Two spinless fermions on a ring with a well

Two spinless fermions (ħ = m = 1) move in the continuum on a ring of circumference 8, with −4 ≤ x ≤ 4, in the potential v(x) = −2χ[−0.25, 0.25], where χ is 1 on its interval and 0 elsewhere. They have the softened dipolar repulsion w(r) = 2/(r² + 1)^(3/2) along the chord r = (8/π)|sin(πΔx/8)|. E is the lowest level without flux. What does a flux Φ of half a quantum do?

Bounds, including those on w and one-particle levels, are rounded outwards (lower ones down, upper ones up). Tabulated gaps come from the printed numbers.

The lowest one-particle levels are:
Φ | orbital | free wavenumber | energy to first order in v | certified at least
0 | 1 | 0 | 0 − 0.125 | −0.381
0 | 2, 3 | ±(1/4)π | 0.308 − 0.125 ± 0.122 | 0.141, 0.304
0 | 4, 5 | ±(1/2)π | 1.234 − 0.125 ± 0.113 | 1.037, 1.220
½ | 1, 2 | ±(1/8)π | 0.077 − 0.125 ± 0.124 | −0.378, 0.076
½ | 3, 4 | ±(3/8)π | 0.694 − 0.125 ± 0.118 | 0.503, 0.686
Dropping w gives E ≥ −0.381 + 0.141 = −0.240, and w ≥ w(8/π) ≥ 0.097 raises that to −0.143.

A preliminary trial state gives E ≤ −0.08. Bazley's inequality w ≥ P[P(w + c)⁻¹P]⁻¹P − c holds for any projection P and shift c > 0. If P keeps the orbital products with energy under the cutoff −0.08 + c, all others stay at or above −0.08, and a finite matrix gives the bound. For the orbitals (1,2) alone, ⟨w⟩ ≈ 0.251 − 0.082 ≈ 0.169 would become 1/1.538 − 0.5 ≈ 0.150 at c = 0.5. The cutoff 0.42 keeps (1,2) and (1,3), where 1/(w + 0.5) ≈ [[1.538, 0], [0, 1.362]]. From unrounded entries and orbital energies, H becomes [[−0.0885, 0], [0, 0.1588]], which gives −0.089. The best trial state's main configurations in the first eight orbitals have these uncertified weights.
orbitals | energy | in that matrix's lowest state | in the best trial state
(1,2) | −0.381 + 0.141 = −0.240 | 1.0000 | 0.9927
(1,4) | −0.381 + 1.037 = 0.656 | left out | 0.0049
(3,5) | 0.304 + 1.220 = 1.524 | left out | 0.0012
(2,4) | 0.141 + 1.037 = 1.178 | left out | 0.0010
all others | – | under 0.0005 | 0.0002

Rayleigh–Ritz gives upper bounds, and gaps are relative to w's effect, 0.159.
c | cutoff | states | lower | upper | gap | time
0.5 | 0.42 | 2 | −0.089 | −0.070 | 12% | 50 ms
1 | 0.92 | 5 | −0.0838 | −0.0759 | 5.0% | 40 ms
3 | 2.92 | 15 | −0.08146 | −0.08046 | 0.63% | 40 ms
10 | 9.92 | 46 | −0.08126 | −0.08107 | 0.12% | 30 ms
30 | 29.92 | 144 | −0.08125 | −0.08108 | 0.11% | 70 ms
So −0.08125 ≤ E ≤ −0.08108. Even without w, the enclosures of the orbital energies would leave a gap of 0.00016. The trial state has ⟨w⟩ ≈ 0.149 and largest natural occupations 0.999, 0.999, 0.001, 0.001.

The same method encloses the other state.
state | bound without w | main orbitals and weight | lower | upper | minus E
lowest level at Φ = ½ | −0.302 | (1,2), 98% | −0.12789 | −0.12773 | [−0.04681, −0.04648]
The flux lowers the ground state by between 0.04648 and 0.04681.

Other repulsions give:
w | ground state at Φ = 0 | at Φ = ½ | shift
0.2/(r² + 1)^(3/2) | [−0.22206, −0.22189] | [−0.28204, −0.28188] | [−0.06015, −0.05982]
0.5/(r² + 1)^(3/2) | [−0.19746, −0.19729] | [−0.25435, −0.25419] | [−0.05706, −0.05673]
1/(r² + 1)^(3/2) | [−0.15760, −0.15743] | [−0.21026, −0.21010] | [−0.05283, −0.05250]
3/(r² + 1)^(3/2) | [−0.00833, −0.00816] | [−0.05092, −0.05076] | [−0.04276, −0.04243]